Inner projections for two electrons on a sphere around a magnetic monopole

Two electrons on a sphere that is pierced evenly by three flux quanta have H = ½(π₁² + π₂²) + V, with V = 1/r along the chord r, for unit radius. For a radius of 1 bohr the energy is E hartree. The π are kinetic momenta, every Landau level is kept, and there is no Zeeman term. E is the third level with total angular momentum 0, whose states are spatially antisymmetric.

Bounds are rounded outwards (lower ones down, upper ones up). Gaps come from the printed numbers.

Write the state as f(r) times the free state in the lowest Landau level. On f, H = 3/2 + K + V, and means ⟨…⟩ have the weight r⁷ on [0, 2]. Here Krᵏ = ¼k(k + 8) rᵏ − k(k + 6) rᵏ⁻², so Kr = −7/r + (9/4)r, Kr² = −16 + 5r², Kr³ = −27r + (33/4)r³ and Kr⁴ = −40r² + 12r⁴. Its levels are 0, 5, 12, 21, 32, … ⟨Krᵏ⟩ = 0 and ⟨r⟩ = 16/9 give ⟨r⁻¹⟩ = 4/7, ⟨r²⟩ = 16/5, ⟨r³⟩ = 64/11, ⟨r⁴⟩ = 32/3, ⟨r⁵⟩ = 256/13, ⟨r⁶⟩ = 256/7, ⟨r⁷⟩ = 1024/15, ⟨r⁸⟩ = 128 and ⟨r⁹⟩ = 4096/17.

Schwarz's inequality gives V ≥ |g⟩⟨g|/⟨g²/V⟩ for any g. Choosing g = (K − ε)f makes this weaker repulsion solvable: it lifts as many of K's levels above ε as the quadratic form G = ⟨fg⟩ + ⟨g²/V⟩ has negative directions. Try f = 1 − (3/4)r² + (21/160)r⁴, with Kf = 12 − 9r² + (63/40)r⁴ and 1/V = r:
⟨f²⟩ = ⟨1 − (3/2)r² + (33/40)r⁴ − (63/320)r⁶ + (441/25600)r⁸⟩ = 1 − 24/5 + 44/5 − 36/5 + 441/200 = 1/200
⟨rf²⟩ = ⟨r − (3/2)r³ + (33/40)r⁵ − (63/320)r⁷ + (441/25600)r⁹⟩ = 16/9 − 96/11 + 1056/65 − 336/25 + 1764/425 = 3964/546975.
So G = (3964/546975)(ε − 12)² − (1/200)(ε − 12), negative from 12.000 to 12.690. Hence E − 3/2 ≥ 12.689.

At ε = 12.765, one of three levels must be lifted:
f = 1 + 0.072649r − 0.66168r² − 0.17967r³ + 0.19066r⁴
g ≈ −0.508543/r − 2.17812 + 4.08719r − 2.48845r² + 0.81121r³ − 0.145855r⁴ (used unrounded)
⟨fg⟩ ≈ −0.00472967
⟨g²/V⟩ ≈ 0.00472616.
G ≈ −0.00000351 < 0, so E − 3/2 ≥ 12.765. Bazley's projection on 3, 4, 8, 16 and 32 of K's eigenfunctions gives 12.718, 12.7571, 12.76552, 12.7656666 and 12.765668617.

Building f from the first n of 1, r, r², …, with Rayleigh–Ritz in the same, encloses E − 3/2. Gaps are relative to V's shift of this level, about 0.766.
n | lower | upper | gap | time
6 | 12.765668551 | 12.765668641 | 1.2×10⁻⁵% | 20 ms
8 | 12.76566863880 | 12.76566863882 | 2.6×10⁻⁹% | 30 ms
So 14.26566863880 ≤ E ≤ 14.26566863882.